Free energy of the spin-½ transverse-field Ising ferromagnet on the stacked Lieb lattice at T = 2

The infinite stacked Lieb lattice has sites A, B and C in each cell (x,y,z). The bonds are A–A(0,0,1), A–B, A–B(−1,0,0), A–C, A–C(0,−1,0), B–B(0,0,1), C–C(0,0,1) and their translates, where a bare letter means cell 0. Each site has Pauli matrices X, Y, Z, and H is the sum of −XᵢXⱼ over bonds and −Zᵢ over sites. Bound f = −T ln tr e^(−H/T) per site.

Bounds are rounded outwards (lower ones down, upper ones up). Gaps and their scale Δ come from the printed numbers, and Δ is rounded up.

Cover the lattice with copies of a tile of N sites. The product of their Gibbs states gives Nf ≤ −T ln tr e^(−H_tile/T) + ⟨cut bonds⟩ (Gibbs–Bogoliubov). For a lower bound, put bonds related by H's symmetries in one class, and divide each coupling in the tile by the share of its class that the tiles keep. H is then the mean of that tiling's symmetric images, and as f is concave in H, Nf is at least the scaled tile's free energy.

The tile 1 = A, 2 = B, 3 = C has these levels.
even number of ↓: on ↑↑↑, ↑↓↓, ↓↑↓, ↓↓↑, [−3, 0, −1, −1; 0, 1, −1, −1; −1, −1, 1, 0; −1, −1, 0, 1] gives −3.494, −0.110, 1, 2.604
odd number of ↓: on ↑↑↓, ↑↓↑, ↓↑↑, ↓↓↓, [−1, 0, −1, −1; 0, −1, −1, −1; −1, −1, −1, 0; −1, −1, 0, 3] gives −2.604, −1, 0.110, 3.494
With them unrounded, the trace is e^(1.75) + e^(1.30) + e^(1/2) + e^(0.05) + e^(−0.05) + … ≈ 14.118, and the cut bonds average zero, so f ≤ −1.7649. It lacks a class of bond, and so gives no lower bound.

These are the bounds from the most compact tiles found, with times that leave out that search.
N | bonds kept | f ≥ | f ≤ | time
3 | 2 of 7 | – | −1.7649 | <0.01 s
6 | 7 of 14 | −2.7223 | −1.8951 | 0.01 s
9 | 12 of 21 | −2.6542 | −1.9423 | 0.09 s

Now order the sites by z, then y, then x, then letter. Give each a shield, a few earlier sites, and let h be its bonds to earlier sites plus its field. By strong subadditivity, f is at least the mean over sites of ⟨h⟩ − T[S(site and shield) − S(shield)]. Each term alone is at least −T ln λmax(R), where R is e^(−h/T) traced over the site.
A has the earlier neighbours B(−1,0,0), C(0,−1,0), A(0,0,−1), and R has eigenvalues 2.521 (×6), 5.066 (×2). Its shield then grows by C(0,0,−1).
B has the earlier neighbours A, B(0,0,−1), and R has eigenvalues 2.255 (×2), 3.386 (×2). Its shield then grows by C(1,−1,0), A(1,0,−1).
C has the earlier neighbours A, C(0,0,−1), and R has eigenvalues 2.255 (×2), 3.386 (×2). Its shield then grows by A(0,1,−1), B(0,1,−1).
So −(2/3) ln(5.066 × 3.386 × 3.386) gives f ≥ −2.71. The Markov entropy decomposition instead minimizes that mean over density matrices that agree wherever their images under H's symmetries overlap, with shields grown to k sites. Its gap to the best tiling's f ≤ −1.9423 is given relative to Δ = 1.12, the most that the best lower bound lets f lie below −T ln 2.
k | unknown averages | f ≥ | gap/Δ | time
2 | 56 | −2.6292 | 61% | 0.2 s
3 | 129 | −2.5218 | 52% | 0.3 s
4 | 586 | −2.4991 | 50% | 2 s

These are some uncertified averages in the density matrices that attain those bounds, with a dash where none of them holds the sites.
average | k = 2 | k = 3 | k = 4
⟨XX⟩ on A, A(0,0,1) | 0.791 | 0.843 | 0.878
⟨XX⟩ on A, B | 0.781 | 0.842 | 0.853
⟨XX⟩ on B, B(0,0,1) | 0.772 | 0.784 | 0.801
⟨Z⟩ on A | 0.185 | 0.188 | 0.185
⟨Z⟩ on B | 0.243 | 0.259 | 0.258
⟨XX⟩ on B(−1,0,0), C(0,−1,0) | 0.941 | 0.829 | 0.790
⟨XX⟩ on B(−1,0,0), A(0,0,−1) | 0.953 | 0.844 | 0.850
⟨XX⟩ on A, C(1,−1,0) | – | 0.944 | 0.866
⟨XX⟩ on B(0,0,−1), C(1,−1,0) | – | 0.845 | 0.787

With translations as the only lattice symmetry, k = 3 gives −2.5698. For comparison, the high-temperature series −T ln 2 − (5/3)T⁻¹ − (5/18)T⁻³ is no bound. It is set beside the bounds on f here.
T | k = 3 ≥ | tiles ≤ | series
8 | −5.782 | −5.690 | −5.754
4 | −3.303 | −3.061 | −3.194
2 | −2.522 | −1.942 | −2.254
1 | −2.446 | −1.628 | −2.638
1/2 | −2.445 | −1.573 | −5.902